Order of two Bloch levels at X in a rectangular lattice with plane group p2mm

A particle in the infinite continuum has H = −∇² + V, with

V = −C₁ + 0.6 C₂ − 0.5 C₃
C₁ = cos y
C₂ = cos x cos y
C₃ = cos 2x

The coordinates are the phases bᵢ·r of the cell's reciprocal basis, so ∇² = ∂x² + 2∂y², with energies in units of ħ²b₁²/2m. Reciprocal vectors G = (h, j) have integer entries, and |G|² = h² + 2j².

At Bloch vector k = (1/2, 0), sector A is odd under (x, y) → (−x, y) and (−x, −y). Sector B is even under (−x, y) and (x, −y). Bound their lowest levels, E_A and E_B, and Δ = E_B − E_A.

Bounds are rounded outwards (lower ones down, upper ones up). Percentages, and bounds on Δ for this V, come from the printed numbers.

Term by term, V ≥ v = −(1×1 + 0.6×1 + 0.5×1) = −2.1.

Sector A has symmetrized waves of kinetic energy 0.25, 2.25, 2.25, …, of which eight are needed.

function | kinetic energy t | mean square
f₁ = sin(x/2) | 0.25 | 1/2
f₂ = sin(3x/2) | 2.25 | 1/2
f₃ = sin(x/2) cos y | 2.25 | 1/4
f₄ = sin(3x/2) cos y | 4.25 | 1/4
f₅ = sin(5x/2) | 6.25 | 1/2
f₆ = sin(5x/2) cos y | 8.25 | 1/4
f₇ = sin(x/2) cos 2y | 8.25 | 1/4
f₈ = sin(3x/2) cos 2y | 10.25 | 1/4

C₁f₁ = f₃
C₂f₁ = −(1/2) f₃ + (1/2) f₄
C₃f₁ = −(1/2) f₂ + (1/2) f₅
Vf₁ = 0.25 f₂ − 1.3 f₃ + 0.3 f₄ − 0.25 f₅
C₁f₃ = (1/2) f₁ + (1/2) f₇
C₂f₃ = −(1/4) f₁ + (1/4) f₂ − (1/4) f₇ + (1/4) f₈
C₃f₃ = −(1/2) f₄ + (1/2) f₆
Vf₃ = −0.65 f₁ + 0.15 f₂ + 0.25 f₄ − 0.25 f₆ − 0.65 f₇ + 0.15 f₈

So f₁ has energy θ = 0.25, and squared couplings (after normalization) w₂ = 0.25² = 0.0625, w₃ = 1.3²/2 = 0.845, w₄ = 0.3²/2 = 0.045 and w₅ = 0.25² = 0.0625. Orthogonal to f₁ and f₃, H ≥ t + v ≥ 2.25 − 2.1 = 0.15. So E = −0.36 is a lower bound if the Schur complement of H − E on f₁ and f₃ is nonnegative. Each other function lowers that by at most the product of its couplings over t + v − E, which leaves 1/2 × [[a, b], [b, c]], with
a = 0.61 − 0.0625/0.51 − 0.045/2.51 − 0.0625/4.51 ≥ 0.455
c = 1.305 − 0.0225/0.51 − 0.03125/2.51 − 0.2425/6.51 − 0.01125/8.51 ≥ 1.209
|b| = |−0.65 − 0.0375/0.51 − 0.0375/2.51| ≤ 0.739
As a > 0 and ac ≥ b², E_A ≥ −0.36. From above, f₁ + u f₃ has energy (0.25 − 1.3 u + 1.125 u²)/(1 + 0.5 u²), and u = 0.55 gives E_A ≤ −0.10.

Sector B starts at t = 0.25, 2.25, 2.25, …, of which eight are needed.

function | t | mean square
g₁ = cos(x/2) | 0.25 | 1/2
g₂ = cos(3x/2) | 2.25 | 1/2
g₃ = cos(x/2) cos y | 2.25 | 1/4
g₄ = cos(3x/2) cos y | 4.25 | 1/4
g₅ = cos(5x/2) | 6.25 | 1/2
g₆ = cos(5x/2) cos y | 8.25 | 1/4
g₇ = cos(x/2) cos 2y | 8.25 | 1/4
g₈ = cos(3x/2) cos 2y | 10.25 | 1/4

C₁g₁ = g₃
C₂g₁ = (1/2) g₃ + (1/2) g₄
C₃g₁ = (1/2) g₂ + (1/2) g₅
Vg₁ = −0.25 g₂ − 0.7 g₃ + 0.3 g₄ − 0.25 g₅
C₁g₃ = (1/2) g₁ + (1/2) g₇
C₂g₃ = (1/4) g₁ + (1/4) g₂ + (1/4) g₇ + (1/4) g₈
C₃g₃ = (1/2) g₄ + (1/2) g₆
Vg₃ = −0.35 g₁ + 0.15 g₂ − 0.25 g₄ − 0.25 g₆ − 0.35 g₇ + 0.15 g₈

Here θ = 0.25, and w₂ = 0.25² = 0.0625, w₃ = 0.7²/2 = 0.245, w₄ = 0.3²/2 = 0.045 and w₅ = 0.25² = 0.0625. Keeping g₁ and g₃, with E = −0.083 below 2.25 − 2.1:
a = 0.333 − 0.0625/0.233 − 0.045/2.233 − 0.0625/4.233 ≥ 0.0298
c = 1.1665 − 0.0225/0.233 − 0.03125/2.233 − 0.0925/6.233 − 0.01125/8.233 ≥ 1.0397
|b| = |−0.35 + 0.0375/0.233 + 0.0375/2.233| ≤ 0.1723
As a > 0 and ac ≥ b², E_B ≥ −0.083. From above, g₁ + u g₃ has energy (0.25 − 0.7 u + 1.125 u²)/(1 + 0.5 u²), and u = 0.33 gives E_B ≤ 0.135.

So far 0.017 ≤ Δ ≤ 0.495, which already puts A lower. Now let P project on a sector's n functions of least kinetic energy, listed above or not. Ritz's upper bound ignores the rest. Schur's lower bound keeps the couplings to them, but lowers V to −2.1 among them. Aronszajn's lowers W = V + 2.1 ≥ 0 to WP(PWP)⁻¹PW, and also bounds the second level, which Temple's inequality needs.

sector | n | Ritz (upper) | Schur | Aronszajn | Temple | (upper − best lower)/splitting | time
A | 1 | 0.25 | −0.77 | −0.56 | no bound | 265% | 4 ms
A | 3 | −0.148 | −0.238 | −0.224 | −0.293 | 25% | 4 ms
A | 7 | −0.2019 | −0.2039 | −0.2038 | −0.2095 | 0.62% | 4 ms
A | 16 | −0.20347757 | −0.20347813 | −0.20347812 | −0.20348350 | 0.00018% | 4 ms
B | 1 | 0.25 | −0.38 | −0.30 | no bound | 180% | 3 ms
B | 3 | 0.117 | 0.095 | 0.096 | 0.065 | 6.9% | 4 ms
B | 7 | 0.10287 | 0.10255 | 0.10255 | 0.10137 | 0.10% | 4 ms
B | 16 | 0.10261290 | 0.10261282 | 0.10261282 | 0.10261195 | 2.6×10⁻⁵% | 4 ms

Hence 0.30609039 ≤ Δ ≤ 0.30609102, and A is lower. Among all the levels at this k (uncertified), E_A is band 1 and E_B is band 2.

First-order perturbation theory gives Δ = 0, missing the splitting. Second order gives 0.25 − 0.9075/2 − 0.045/4 − 0.0625/6 ≈ −0.2254 for A, which is provably too low, by about 7.2% of |Δ|. For B it gives 0.25 − 0.3075/2 − 0.045/4 − 0.0625/6 ≈ 0.0746, which is provably too low, by about 9.2% of |Δ|.

By Hellmann–Feynman, ⟨C⟩ is a level's slope in that term's amplitude. Every term has mean 0 in f₁ and g₁. The means in the converged states are uncertified, and the last column is proved.

term | mean in state A | in state B | Δ without the term
C₁ | 0.51 | 0.30 | [−0.000001, 0.000001]
C₂ | −0.35 | 0.14 | [−0.000001, 0.000001]
C₃ | 0.22 | 0.12 | [0.249, 0.250]